Local-energy lower bounds in the triplet M = 0⁻ sector of charges −1, −1, +5/4 with masses 1, 1, 0.5 in a plane

Particles 1, 2 and 3 have charges −1, −1, +5/4 and masses 1, 1, 0.5, and move in a continuous plane, with 1/r potentials. The first two are identical, with spin ½. With ħ = 1,
H = p₁²/2 + p₂²/2 + p₃² − 1.25/r₁ − 1.25/r₂ + 1/r₁₂,
where r₁ and r₂ are measured from particle 3 and p₃ = −p₁ − p₂.
The triplet M = 0⁻ sector has angular momentum 0, odd parity under reflection and antisymmetry in the positions of 1 and 2. It has no s orbitals, so its continuum starts at E∞ = −0.11574074…, the 2p energy of the pair (1, 3), whose reduced mass is 1/3. Bound the bottom E₁ of its spectrum from below without knowing any higher level, with gaps relative to the binding energy B = E∞ − E₁.

Bounds and the final range are rounded outwards (lower ends down, upper ends up). Gaps come from the printed numbers.

Barta's inequality. Every function of the sector is A times a function of r₁, r₂, r₁₂, with A = x₁y₂ − y₁x₂. Take φ = N exp(−S) with N = A, which needn't be normalizable. Writing ψ = φf gives ⟨H⟩ = ∫ |φ|² Σᵢ|∇ᵢf|²/(2mᵢ) + ⟨Hφ/φ⟩, so E₁ is at least the infimum of the local energy Hφ/φ = V + Σᵢ(ΔᵢS − |∇ᵢS|² + 2∇ᵢS·∇ᵢN/N)/(2mᵢ), as the kinetic energy annihilates N. The poles of the potential V cancel if S's slope in each distance is exactly that pair's reduced mass times its attraction, divided by ½ (in a plane) plus the order of N's zero where that pair meets, here (1/3) × 1.25/1.5 and −0.5 × 1/1.5. That gives S₀ = (5/18)r₁ + (5/18)r₂ − (1/3)r₁₂ and, with θᵢ the angle at particle i,
Hφ/φ = −37/108 + (5/54) cos θ₁ + (5/54) cos θ₂ − (25/162) cos θ₃.
This is least on a straight line, since a stationary triangle would need all three cosines' coefficients to share a strict sign. With particle 1, 2 or 3 in the middle it is −161/324, −161/324 or −1/324, so E₁ ≥ −161/324. Dropping the repulsion and p₃² gives −25/36, which is worse. From above, 154 Hylleraas terms give E₁ ≤ −0.136107, which sets the scale B ≈ 0.02037.

Cubic corrections. Take S = S₀ + P/(ℓ² + r₁² + r₂²) with ℓ = 10, where the cubic P leaves those slopes unchanged wherever two particles meet. Hφ/φ is concave in P, so the best P solves a convex problem. Its terms were dropped one at a time, always the one least missed on a sample of triangles. The table admits them in the reverse order, and gives the best bound so far:
term added | E₁ ≥ | gap/B
r₁₂² | −161/324 | 18
(r₁ + r₂)(r₁r₂ − r₁₂²) | −0.382 | 12
(r₁³ + r₂³) | −0.347 | 10
r₁₂³ | −0.344 | 10
[r₁r₂(r₁ + r₂ − r₁₂) + r₁₂(r₁² + r₂²)/2] | −0.26 | 6.1
(r₁² + r₂²) | −0.2353 | 4.9
With all the terms, ℓ = 2 gives −0.301, ℓ = 5 gives −0.263, ℓ = 30 gives −0.328 and ℓ = 60 gives −0.402.

Certificates. Clearing denominators turns Hφ/φ − E into a polynomial of degree 11, and its Bernstein coefficients are checked to be nonnegative on boxes of size and shape that cover all triangles, however large. With P's coefficients rounded, which can cost a little,
P = 2.9r₁₂² − 0.091(r₁ + r₂)(r₁r₂ − r₁₂²) proves E₁ ≥ −0.384;
P = 3.2r₁₂² − 0.29(r₁³ + r₂³) − 0.29r₁₂³ − 0.42(r₁ + r₂)(r₁r₂ − r₁₂²) + 0.49[r₁r₂(r₁ + r₂ − r₁₂) + r₁₂(r₁² + r₂²)/2] proves E₁ ≥ −0.266;
P = 1.41(r₁² + r₂²) + 2.6r₁₂² − 0.311(r₁³ + r₂³) − 0.251r₁₂³ − 0.365(r₁ + r₂)(r₁r₂ − r₁₂²) + 0.434[r₁r₂(r₁ + r₂ − r₁₂) + r₁₂(r₁² + r₂²)/2] proves E₁ ≥ −0.2358. On a few triangles, the local energy of S₀ compares as follows with that for the last P, whose three parts use the unrounded slopes:
r₁, r₂, r₁₂ | Hφ/φ for S₀ | S's three slopes | V | terms linear in S | quadratic term | Hφ/φ
3, 6, 6 | −0.277 | 0.301, 0.233, −0.0198 | −0.45833 | 0.55566 | −0.24711 | −0.14978
3, 15, 12 | −0.497 | 0.282, −0.0177, 0.0945 | −0.417 | 0.416 | −0.090 | −0.091
3, 15, 18 | −0.003 | 0.341, 0.0553, 0.0182 | −0.44444 | 0.51856 | −0.14909 | −0.07497
9, 12, 15 | −0.213 | 0.188, 0.0714, 0.0989 | −0.176 | 0.053 | −0.087 | −0.210
12, 15, 3 | −0.497 | 0.216, 0.0944, −0.184 | 0.1458 | −0.0521 | −0.1804 | −0.0867
18, 24, 30 | −0.213 | 0.160, 0.00853, 0.0726 | −0.0882 | 0.0005 | −0.0512 | −0.1389

What holds the cubic bound down at ℓ = 10. The dual optimum (uncertified) is a distribution over the triangles where Hφ/φ is least, here with r₁ ≤ r₂. Each row merges nearby triangles and shows the heaviest:
weight | r₁, r₂, r₁₂
52% | 8.2, 8.2, 13.0
19% | 3.75, 3.75, ≈ 0 (flat)
17% | infinitely large, as 1.00 : 1.00 : ≈ 0 (flat)
7% | ≈ 0, 7.89, 7.89 (flat)
5% | infinitely large, as ≈ 0 : 1.00 : 1.00 (flat)
< 1% | all others

Higher degrees. Take S = S₀ + P/(ℓ² + r₁² + r₂²)ⁿ, with P of degree 2n + 1 and ℓ from a coarse scan:
n | coefficients | ℓ | E₁ ≥ | gap/B | seconds
1 | 6 | 10 | −0.2353 | 4.9 | 0.4
2 | 23 | 10 | −0.1501 | 0.69 | 2
3 | 55 | 10 | −0.13796 | 0.091 | 6
4 | 106 | 10 | −0.136382 | 0.014 | 30
So −0.136382 ≤ E₁ ≤ −0.136107. The binding energy lies between 0.020366 and 0.020642.